Contact wells on a line

(a) A particle on the line has H = −d²/dx² − Σgᵢδ(x − xᵢ) (ħ²/2m = 1), with g = (2, 3/2) at the points 0, 2. Enclose the lowest energy E₀.
(b) As in (a), with g = (2, 2).
(c) As in (a), with g = (2, 3).

Bounds are rounded outwards (lower ones down, upper ones up). Gaps and percentages come from the rounded numbers as printed.

(a) At fixed values v on the wells, the least ∫(ψ′² + κ²ψ²) is κv·Mv. A stretch of length L adds coth κL to M's diagonal at both ends and −1/sinh κL between them, and a half-line adds 1. So E₀ ≥ −κ² exactly when κM − diag g ≥ 0, and as no off-diagonal entry is positive it is enough that κ(Mv)ᵢ ≥ gᵢvᵢ for one positive v. Rational e^κ makes M rational.

κ = ln(7/2) gives (coth, 1/sinh) = (2417/2385, 392/2385) for L = 2. With v = (1, 1),
  (98/53) ln(7/2) ≥ 2, as (Mv)₁ = 4802/2385 − 392/2385 = 98/53
  (98/53) ln(7/2) ≥ 3/2, as (Mv)₂ = −392/2385 + 4802/2385 = 98/53
so E₀ ≥ −ln²(7/2) > −1.570.

κ = ln 3 gives (coth, 1/sinh) = (41/40, 9/40) for L = 2. With v = (2, 1),
  (153/40) ln 3 ≥ 4, as (Mv)₁ = 81/20 − 9/40 = 153/40
  (63/40) ln 3 ≥ 3/2, as (Mv)₂ = −9/20 + 81/40 = 63/40
so E₀ ≥ −ln²3 > −1.207.

κ = ln(11/4) gives (coth, 1/sinh) = (14897/14385, 3872/14385) for L = 2. Then v = (2, 1) has Mv = (54692/14385, 21538/14385), and κv·Mv = (109384/14385 + 21538/14385) ln(11/4) < 8 + 3/2 = Σgv². So E₀ ≤ −ln²(11/4) < −1.023.

So −1.207 ≤ E₀ ≤ −1.023, a gap of 17% of |E₀|. Numerically (uncertified) E₀ ≈ −1.0822. On the same scale the lower bounds −1.570 and −1.207 miss it by 45% and 12%, and the upper by 5.5%.

(b) κ = ln(10/3) gives (coth, 1/sinh) = (10081/9919, 1800/9919) for L = 2. With v = (1, 1),
  (200/109) ln(10/3) ≥ 2, as (Mv)₁ = 20000/9919 − 1800/9919 = 200/109
  (200/109) ln(10/3) ≥ 2, as (Mv)₂ = −1800/9919 + 20000/9919 = 200/109
so E₀ ≥ −ln²(10/3) > −1.450.

κ = ln 3 gives (coth, 1/sinh) = (41/40, 9/40) for L = 2. Then v = (1, 1) has Mv = (9/5, 9/5), and κv·Mv = (9/5 + 9/5) ln 3 < 2 + 2 = Σgv². So E₀ ≤ −ln²3 < −1.206.

So −1.450 ≤ E₀ ≤ −1.206, a gap of 20% of |E₀|. Numerically (uncertified) E₀ ≈ −1.2296. On the same scale the lower bound misses it by 18%, and the upper by 1.9%.

(c) κ = ln 5 gives (coth, 1/sinh) = (313/312, 25/312) for L = 2. With v = (1, 1),
  (25/13) ln 5 ≥ 2, as (Mv)₁ = 625/312 − 25/312 = 25/13
  (25/13) ln 5 ≥ 3, as (Mv)₂ = −25/312 + 625/312 = 25/13
so E₀ ≥ −ln²5 > −2.591.

κ = ln(9/2) gives (coth, 1/sinh) = (6577/6545, 648/6545) for L = 2. Then v = (1, 5) has Mv = (9882/6545, 64962/6545), and κv·Mv = (9882/6545 + 64962/1309) ln(9/2) < 2 + 75 = Σgv². So E₀ ≤ −ln²(9/2) < −2.262.

So −2.591 ≤ E₀ ≤ −2.262, a gap of 14% of |E₀|. Numerically (uncertified) E₀ ≈ −2.2714. On the same scale the lower bound misses it by 14%, and the upper by 0.41%.